Delsarte–Yudin bounds for 21 particles on a circle with the dome-shaped repulsion max(0, 1 − (r/1.4)²)²

N = 21 classical particles lie on the unit circle in ℝ², and r is the chord between two. The energy E sums max(0, 1 − (r/1.4)²)² over all 210 pairs, and E₀ is its minimum. Particles may coincide.

Bounds are rounded outwards (lower ones down, upper ones up). Gaps and the slack on the trial come from the printed bounds.

Write max(0, 1 − (r/1.4)²)² as f(t), with t = x·y = 1 − r²/2. For a pair at the angle θ put P_k(t) = cos kθ. By the addition theorem, each structure factor S_k = 1 + (2/21) Σ_pairs P_k(t) is a sum of squares. For h = Σ c_k P_k,
E = 220.5 c₀ − 10.5 h(1) + Σ_pairs (f − h) + 10.5 Σ_(k≥1) c_k S_k,
so E₀ ≥ 220.5 c₀ − 10.5 h(1) if h ≤ f and c₁, c₂, … ≥ 0. Numerically f = 0.247 + 0.421 P₁ + 0.251 P₂ + 0.0883 P₃ + 0.00177 P₄ − 0.0126 P₅ − 0.000756 P₆ + 0.00417 P₇ + … The negative P₅ term rules out h = f.

Linear programs find h, and interval arithmetic proves h ≤ f. The dual optimum (uncertified) gives a particle w partners at each contact point t, and its first negative S_k shows the least degree worth trying next. Up to degree 1 nothing beats h = 0 noticeably.
degree | t (w) with w ≥ 0.01 | f(t) | lower bound | next S_k ≤ −0.002 (k ≤ 30) | seconds
2 | −1 (6.9), 0.447 (13.1) | 0, 0.19 | 26.2 | S₃ = −19 | 0.05
3 | −0.823 (8.1), 0.274 (8.5), 1 (3.4) | 0, 0.067, 1 | 41.239 | S₆ = −2.1 | 0.05
6 | −0.809 (8.4), 0.309 (8.4), 1 (3.2) | 0, 0.087, 1 | 41.271 | – | 0.07

The best of 300 descents puts the particles on 5 sites, to within r = 0.02: 1 site holding 5 and 4 sites holding 4. Pairs of sites lie at t = −0.857 (×1), −0.817 (×2), −0.774 (×2), 0.267 (×2), 0.336 (×3). Its S_k start 0.017, 0.033, 0.085, 0.31, 21, 0.097, 0.020. Its verified energy gives 41.271 ≤ E₀ ≤ 41.554. Random positions average 51.92, so the correlation energy (the amount that the upper bound saves) is 10.37. Relative to the correlation energy, the gap is 148% at degree 2, 3.0% at 3 and 2.7% at 6.

A short certificate is exactly
h = 0.23459 + 0.4215 P₁ + 0.2595 P₂ + 0.0844 P₃,
with h ≤ f proved on 11 subintervals. It has h(1) = 0.99999 against f(1) = 1, so E₀ ≥ 41.227. Its slack on the trial is 0.327. From unrounded values, the S_k supply 73.9% of that, including S₁ (23.2%), S₂ (27.7%) and S₃ (23.0%). The table shares out the rest, assigning the trial's pairs to the nearest local minimum of f − h.
t | P₁, P₂, P₃ | f | h | pairs | share of slack
−0.823 | −0.823, 0.355, 0.239 | 0 | −0.00008 | 88 | 11.2%
0.274 | 0.274, −0.85, −0.74 | 0.06718 | 0.06711 | 88 | 14.8%
1 | 1, 1, 1 | 1.00000 | 0.99999 | 34 | 0.1%

The same h gives E₀ ≥ 0.117295N² − 0.499995N for every N.
N | lower | trial's sites × occupancy | upper
19 | 32.843 | 4×4 + 1×3 | 33.126
20 | 36.9181 | 5×4 | 36.9581
21 | 41.227 | 1×5 + 4×4 | 41.554
22 | 45.770 | 2×5 + 3×4 | 46.183
23 | 50.549 | 3×5 + 2×4 | 50.936

Must particles come close? If all pairs have r ≥ r₀, h ≤ f is only needed there, and degree 30 gives E ≥ 41.280 for r₀ = 0.02, E ≥ 41.327 for r₀ = 0.05 and E ≥ 41.813 for r₀ = 0.1. The last exceeds the upper bound, so every ground state has a pair with r < 0.1.